Local energies for the quantum Fredrickson–Andersen model on a pentagon

The bonds ⟨ij⟩ are 1–2, 1–5, 2–3, 3–4, 4–5. Each site is 0 or 1 (excited, at energy δ), and at least one is excited. A site flips with amplitude −g times its number of excited neighbours. Enclose the lowest eigenvalue E₀ for
  (a) g = 1; δ = 8
  (b) g = 3; δ = −4
  (c) g = 1; δ = −4

Bounds are rounded outwards (lower ones down, upper ones up). Percentages come from the rounded numbers as printed.

(a) No off-diagonal element is positive, so by Perron–Frobenius some ground state is nonnegative and has every symmetry. Up to the site permutations (1 2 3 4 5) and (1 2)(3 5), the amplitudes (with their weights) are ψ₁ on 10000 (5), ψ₂ on 11000 (5), ψ₃ on 10100 (5), ψ₄ on 11100 (5), ψ₅ on 11010 (5), ψ₆ on 11110 (5), ψ₇ on 11111 (1). The weight w counts the configurations that share an amplitude. H is symmetric for the squared norm Σ wψ², and ⟨H⟩ = Σ wψ(Hψ)/Σ wψ². On the amplitudes, H acts as
  (Hψ)₁ = 8ψ₁ − 2ψ₂
  (Hψ)₂ = −2ψ₁ + 16ψ₂ − 2ψ₄
  (Hψ)₃ = 16ψ₃ − 2ψ₄ − 2ψ₅
  (Hψ)₄ = −2ψ₂ − 2ψ₃ + 24ψ₄ − 2ψ₆
  (Hψ)₅ = −2ψ₃ + 24ψ₅ − 4ψ₆
  (Hψ)₆ = −2ψ₄ − 4ψ₅ + 32ψ₆ − 2ψ₇
  (Hψ)₇ = −10ψ₆ + 40ψ₇
The row sums are 6, 12, 12, 18, 18, 24, 30, so E₀ ≥ 6 (Gershgorin).

For any positive ψ, the lowest level is a weighted average of the entry-by-entry ratios Hψ/ψ, as the overlap of ψ with that nonnegative ground state shows. So the least ratio is a lower bound (Barta), while ⟨H⟩ is an upper bound. ψ = (3, 1, 1, 1, 1, 1, 1) gives Hψ = (22, 8, 12, 18, 18, 24, 30), with ratios of about 7.33, 8, 12, 18, 18, 24, 30. The least gives E₀ ≥ 22/3 ≥ 7.3333, and ⟨H⟩ = (330 + 40 + 60 + 90 + 90 + 120 + 30)/(45 + 5 + 5 + 5 + 5 + 5 + 1) = 760/71 ≤ 10.7043.

ψ = (16, 4, 1, 1, 1, 1, 1) gives Hψ = (120, 30, 12, 12, 18, 24, 30), with ratios 7.5, 7.5, 12, 12, 18, 24, 30. The least gives E₀ ≥ 15/2 = 7.5, and ⟨H⟩ = (9600 + 600 + 60 + 60 + 90 + 120 + 30)/(1280 + 80 + 5 + 5 + 5 + 5 + 1) ≤ 7.6467.

ψ = (86, 21, 1, 3, 1, 1, 1) gives Hψ = (646, 158, 8, 26, 18, 20, 30), with ratios of about 7.51, 7.52, 8, 8.67, 18, 20, 30. The least gives E₀ ≥ 323/43 ≥ 7.5116, and ⟨H⟩ = (277780 + 16590 + 40 + 390 + 90 + 100 + 30)/(36980 + 2205 + 5 + 45 + 5 + 5 + 1) ≤ 7.5172.

Hence 7.5116 ≤ E₀ ≤ 7.5172, a gap of 1.2% of the trial energy's depth below the best unsymmetrized configuration (at 8). Numerically (uncertified) E₀ ≈ 7.51414, so the upper bound has 55% of the slack.

(b) Now
  (Hψ)₁ = −4ψ₁ − 6ψ₂
  (Hψ)₂ = −6ψ₁ − 8ψ₂ − 6ψ₄
  (Hψ)₃ = −8ψ₃ − 6ψ₄ − 6ψ₅
  (Hψ)₄ = −6ψ₂ − 6ψ₃ − 12ψ₄ − 6ψ₆
  (Hψ)₅ = −6ψ₃ − 12ψ₅ − 12ψ₆
  (Hψ)₆ = −6ψ₄ − 12ψ₅ − 16ψ₆ − 6ψ₇
  (Hψ)₇ = −30ψ₆ − 20ψ₇
The row sums are −10, −20, −20, −30, −30, −40, −50, so E₀ ≥ −50.

ψ = (1, 1, 1, 2, 2, 3, 5) gives Hψ = (−10, −26, −32, −54, −66, −114, −190), with ratios −10, −26, −32, −27, −33, −38, −38. The least gives E₀ ≥ −38, and ⟨H⟩ = (−50 − 130 − 160 − 540 − 660 − 1710 − 950)/(5 + 5 + 5 + 20 + 20 + 45 + 25) = −168/5 = −33.6.

ψ = (1, 1, 2, 3, 5, 9, 17) gives Hψ = (−10, −32, −64, −108, −180, −324, −610), with ratios of about −10, −32, −32, −36, −36, −36, −35.88. The least gives E₀ ≥ −36, and ⟨H⟩ = (−50 − 160 − 640 − 1620 − 4500 − 14580 − 10370)/(5 + 5 + 20 + 45 + 125 + 405 + 289) = −5320/149 ≤ −35.7046.

Hence −36 ≤ E₀ ≤ −35.7046, a gap of 1.9% of the trial energy's depth below the best unsymmetrized configuration (at −20). Numerically E₀ ≈ −35.8529, so the upper bound has 50% of the slack.

(c) Now
  (Hψ)₁ = −4ψ₁ − 2ψ₂
  (Hψ)₂ = −2ψ₁ − 8ψ₂ − 2ψ₄
  (Hψ)₃ = −8ψ₃ − 2ψ₄ − 2ψ₅
  (Hψ)₄ = −2ψ₂ − 2ψ₃ − 12ψ₄ − 2ψ₆
  (Hψ)₅ = −2ψ₃ − 12ψ₅ − 4ψ₆
  (Hψ)₆ = −2ψ₄ − 4ψ₅ − 16ψ₆ − 2ψ₇
  (Hψ)₇ = −10ψ₆ − 20ψ₇
The row sums are −6, −12, −12, −18, −18, −24, −30, so E₀ ≥ −30.

ψ = (1, 1, 1, 1, 1, 2, 5) gives Hψ = (−6, −12, −12, −20, −22, −48, −120), with ratios −6, −12, −12, −20, −22, −24, −24. The least gives E₀ ≥ −24, and ⟨H⟩ = (−30 − 60 − 60 − 100 − 110 − 480 − 600)/(5 + 5 + 5 + 5 + 5 + 20 + 25) = −144/7 ≤ −20.5714.

ψ = (1, 1, 1, 2, 3, 7, 19) gives Hψ = (−6, −14, −18, −42, −66, −166, −450), with ratios of about −6, −14, −18, −21, −22, −23.71, −23.68. The least gives E₀ ≥ −166/7 ≥ −23.7143, and ⟨H⟩ = (−30 − 70 − 90 − 420 − 990 − 5810 − 8550)/(5 + 5 + 5 + 20 + 45 + 245 + 361) = −1140/49 ≤ −23.2653.

ψ = (1, 1, 3, 6, 11, 30, 85) gives Hψ = (−6, −22, −58, −140, −258, −706, −2000), with ratios of about −6, −22, −19.33, −23.33, −23.45, −23.53, −23.53. The least gives E₀ ≥ −353/15 ≥ −23.5334, and ⟨H⟩ = (−30 − 110 − 870 − 4200 − 14190 − 105900 − 170000)/(5 + 5 + 45 + 180 + 605 + 4500 + 7225) ≤ −23.5017.

Hence −23.5334 ≤ E₀ ≤ −23.5017, a gap of 0.91% of the trial energy's depth below the best unsymmetrized configuration (at −20). Numerically E₀ ≈ −23.5130, so the lower bound has 64% of the slack.